Partition function of an Ising spin glass on a prism over a 9-gon

Spins σ = ±1 on sites a to r have H = −ΣJσσ′ over 27 bonds.
J = 1: ab, ai, cd, dm, ef, fg, fo, gh, gp, ir, jk, jr, kl, lm, mn, op, pq
J = −1: aj, bc, bk, cl, de, en, hi, hq, no, qr
Bound ln Z at kT = 1.

Bounds are rounded outwards (lower ones down, upper ones up), and the gaps between them come from the printed numbers.

As a trial state, keep only the tree ab, bc, bk, de, en, fg, fo, gh, hi, jk, jr, lm, mn, no, op, pq, qr. Correlations multiply along it, with t = tanh(1) = 0.7616, so the other bonds' J⟨σσ⟩ are: ai via bkjrqpofgh, −t¹¹; aj via bk, t³; cd via bkjrqpone, t¹⁰; cl via bkjrqponm, −t¹⁰; dm via en, t³; ef via no, t³; gp via fo, t³; hq via gfop, −t⁵; ir via hgfopq, t⁷; kl via jrqponm, t⁸. Gibbs–Bogoliubov adds (4t³ − t⁵ + t⁷ + t⁸ − t¹¹)/T to 18 ln 2 + 17 ln cosh(1), so ln Z ≥ 21.573. Retuning the tree's correlations gives 22.895, with gh moving most, to 0.25.

If a random tree contains each bond with probability ρ, then H is the mean of tree models with couplings J/ρ, and convexity bounds ln Z from above. With the two trees
ab, aj, bc, cd, dm, ef, en, fg, hi, hq, ir, jk, jr, kl, mn, op, pq
ab, ai, aj, bk, cl, de, ef, fo, gh, gp, hi, hq, kl, lm, mn, no, qr
equally likely, ln Z ≤ 18 ln 2 + 7 ln cosh(1) + 10 ln cosh(2) ≤ 28.764. Over all 632,025 spanning trees, ρ is the effective resistance: 153/265 on aj, bk, cl, dm, en, fo, gp, hq, ir; about 0.66 on ab, ai, bc, cd, de, ef, fg, gh, hi, jk, jr, kl, lm, mn, no, op, pq, qr. The unrounded values give 28.400.

Any n sites can hold Σρ ≤ n − 1, and within that limit the best ρ evens out |J|/ρ. The densest part is the whole graph, with Σ|J| = 27 for 17 tree bonds. So ln Z ≤ 18 ln 2 + 17 ln cosh(27/17) ≤ 28.389, whatever the signs.

Splitting Z by the relative signs of some spins merges them into one, which feels the sum of their fields. Each line bounds one branch's ln Z with its own best ρ, after any constant ΣJσσ′/T among the merged spins.
a = r: field b + 2i − q; 17 ln 2 + ln cosh(2) + 14 ln cosh(11/7) + ln cosh(1) ≤ 26.4298
a = −r: field b − 2j + q; 17 ln 2 + ln cosh(2) + 14 ln cosh(11/7) + ln cosh(1) ≤ 26.4298
a = r = h: field b + g + i − 2q; 16 ln 2 + ln cosh(2) + 12 ln cosh(19/12) + 2 ln cosh(1) ≤ 24.4606
a = r = −h: field b − g + 3i; 16 ln 2 + ln cosh(3) + 12 ln cosh(3/2) + 2 ln cosh(1) ≤ 24.5326
a = −r = h: field b + g − i − 2j; 16 ln 2 + ln cosh(2) + 12 ln cosh(19/12) + 2 ln cosh(1) ≤ 24.4606
a = −r = −h: field b − g + i − 2j + 2q; 16 ln 2 + 2 ln cosh(2) + 12 ln cosh(5/3) + ln cosh(1) ≤ 26.2771
a = r = h = p: field b + 2g + i + o − q; 15 ln 2 + ln cosh(2) + 10 ln cosh(8/5) + 3 ln cosh(1) ≤ 22.492
a = r = h = −p: field b + i − o − 3q; 15 ln 2 + ln cosh(3) + 10 ln cosh(3/2) + 3 ln cosh(1) ≤ 22.563
a = r = −h = p: field b + 3i + o + q; 15 ln 2 + ln cosh(3) + 10 ln cosh(3/2) + 3 ln cosh(1) ≤ 22.563
a = r = −h = −p: field b − 2g + 3i − o − q; 15 ln 2 + ln cosh(3) + ln cosh(2) + 10 ln cosh(8/5) + 2 ln cosh(1) ≤ 24.368
a = −r = h = p: field b + 2g − i − 2j + o + q; 15 ln 2 + 2 ln cosh(2) + 10 ln cosh(17/10) + 2 ln cosh(1) ≤ 24.312
a = −r = h = −p: field b − i − 2j − o − q; 15 ln 2 + ln cosh(2) + 10 ln cosh(8/5) + 3 ln cosh(1) ≤ 22.492
a = −r = −h = p: field b + i − 2j + o + 3q; 15 ln 2 + ln cosh(3) + ln cosh(2) + 10 ln cosh(8/5) + 2 ln cosh(1) ≤ 24.368
a = −r = −h = −p: field b − 2g + i − 2j − o + q; 15 ln 2 + 2 ln cosh(2) + 10 ln cosh(17/10) + 2 ln cosh(1) ≤ 24.312
The table sums Z over these branches and those of further splits, giving each its own retuned tree for the lower bound. The spins are picked greedily for the upper bound, in an untimed search. Gaps are relative to ln Z − 18 ln 2, which by enumeration is 11.109.
spins merged | ln Z ≥ | ln Z ≤ | gap | time
ar | 22.997 | 27.123 | 37% | 0.2 s
arh | 23.191 | 26.683 | 31% | 0.3 s
arhp | 23.328 | 25.878 | 23% | 0.5 s
arhpf | 23.365 | 25.835 | 22% | 1 s
arhpfn | 23.400 | 25.778 | 21% | 2 s
arhpfnd | 23.449 | 25.724 | 20% | 3 s
arhpfndl | 23.550 | 24.555 | 9.0% | 5 s

Of nine rings of 4 bonds, airj, bclk, cdml, ghqp and hirq are frustrated. Enumeration gives the levels −21 (×4), −19 (×32), −17 (×150), −15 (×550), … and ln Z = 23.586. Bethe's choice ρ = 1 gives 24.189. At other temperatures, without branching, ln Z is bounded as follows.
T | tree ≥ | exact | reweighted ≤
4 | 13.01 | 13.31 | 13.79
2 | 14.82 | 15.68 | 17.36
1/2 | 43.44 | 43.53 | 54.73
1/4 | 85.38 | 85.39 | 108.70